Eight spins with all-to-all anisotropic exchange: bounds from sums of squares

Eight spins ½ in a fully symmetric state have antiferromagnetic couplings along x and ferromagnetic ones along y, in a field (0, 0, 12). On the 9 states of S = 4, with [S_x, S_y] = iS_z,
H = 2 S_x² − 3 S_y² − 12 S_z.
Bound the lowest eigenvalue E.

Bounds are rounded outwards (lower ones down, upper ones up). Gaps and percentages come from the printed numbers, unless stated otherwise.

A coherent state along the unit vector n has ⟨S_x²⟩ = 14 n_x² + 2, so ⟨H⟩ = 28 n_x² − 42 n_y² − 48 n_z − 2. At n = (0, √0.6751, 0.57), E ≤ −57.71. At the unrounded minimum the curvatures of ⟨H⟩/S are 14.14 and 35.00, so harmonic fluctuations would lower its −57.714 by (√35.00 − √14.14)²/4, to −58.876 (uncertified). With m the projection on the unrounded best n, the states m = 3 and 2 lie 24.6 and 44.1 above m = 4, and |⟨4|H|2⟩| ≈ 7.88. Mixing m ≥ 2 gives E ≤ −59.113 and m ≥ 0 gives E ≤ −59.473.

Berezin–Lieb. H is an integral over coherent-state projectors, which resolve the identity, of a function found by S_x → 5 n_x and S_x² → 5·5.5 n_x² − 2.5. So E is at least that function's minimum on the sphere. The function is 55 n_x² − 82.5 n_y² − 60 n_z + 2.5. Adding 82.5 (n² − 1) and completing squares, E ≥ 2.5 − 82.5 − 30²/82.5 ≥ −90.91.

Real squares. Adding 3 times the Casimir S_x² + S_y² + S_z² = 20 gives H + 60 = 5 S_x² + 3 S_z² − 12 S_z. Completing each square, E ≥ −60 − 6²/3 ≥ −72.00. Equality would need the sharp values S_x = 0 and S_z = 2, against ΔS_x ΔS_y ≥ |⟨S_z⟩|/2 = 1.

Complex squares are positive too, and bring in the commutators:
A = 5.02 S_x + 0.3 iS_y, A†A = 25.2004 S_x² + 0.09 S_y² − 1.506 S_z,
B = 3.02 S_z − 5.85, B†B = 9.1204 S_z² − 35.334 S_z + 34.2225.
With 3.02 times the Casimir,
H + 60.4 = 5.02 S_x² + 0.02 S_y² + 3.02 S_z² − 12 S_z = A†A/5.02 + B†B/3.02 + r S_y² − 5.85²/3.02,
where r = 0.02 − 0.3²/5.02 ≈ 0.0021 > 0. So E ≥ −60.4 − 5.85²/3.02 ≥ −71.74.

Diagonalization gives E ≤ −60.93864, which is about 3.22 below the best coherent state's −57.714. Gaps are shares of that 3.22. The ground state's unrounded moments give ⟨A†A/5.02⟩ ≈ 2.3, ⟨B†B/3.02⟩ ≈ 8.5 and ⟨r S_y²⟩ ≈ 0.020. The harmonic estimate is too high by 64%. The best sums of squares of polynomials of degree d in the spin give these bounds, beside the (uncertified) moments of their dual solutions. Each row has its own certificate, which isn't printed, so d = 1 can beat the rounded squares above.
d | operators | E ≥ | gap | ⟨S_x²⟩ | ⟨S_y²⟩ | ⟨S_z²⟩ | ⟨S_z⟩ | time
1 | 4 | −71.69842 | 334% | 0.06 | 16.18 | 3.76 | 1.94 | 30 ms
2 | 9 | −61.02365 | 2.6% | 0.59 | 9.69 | 9.72 | 2.76 | 70 ms
3 | 16 | −60.93901 | 0.011% | 0.59 | 9.54 | 9.86 | 2.79 | 0.2 s
4 | 25 | −60.93865 | 0.00031% | 0.59 | 9.54 | 9.87 | 2.79 | 0.5 s
exact | – | −60.93865 | – | 0.59 | 9.54 | 9.87 | 2.79 | –

For other spins, with the linear terms multiplied by S/4, the energy, that scale and each method's gap are below. The row S = 4 uses the figures above, and the others unrounded ones.
S | E ≤ | scale | Berezin–Lieb | real squares | d = 1 | d = 2
2 | −16.17 | 2.18 | 753% | 221% | 211% | ≤0.01%
4 | −60.93 | 3.22 | 931% | 344% | 334% | 2.6%
8 | −238.45 | 3.25 | 1815% | 786% | 775% | 24%
16 | −955.01 | 4.82 | 2394% | 1098% | 1090% | 23%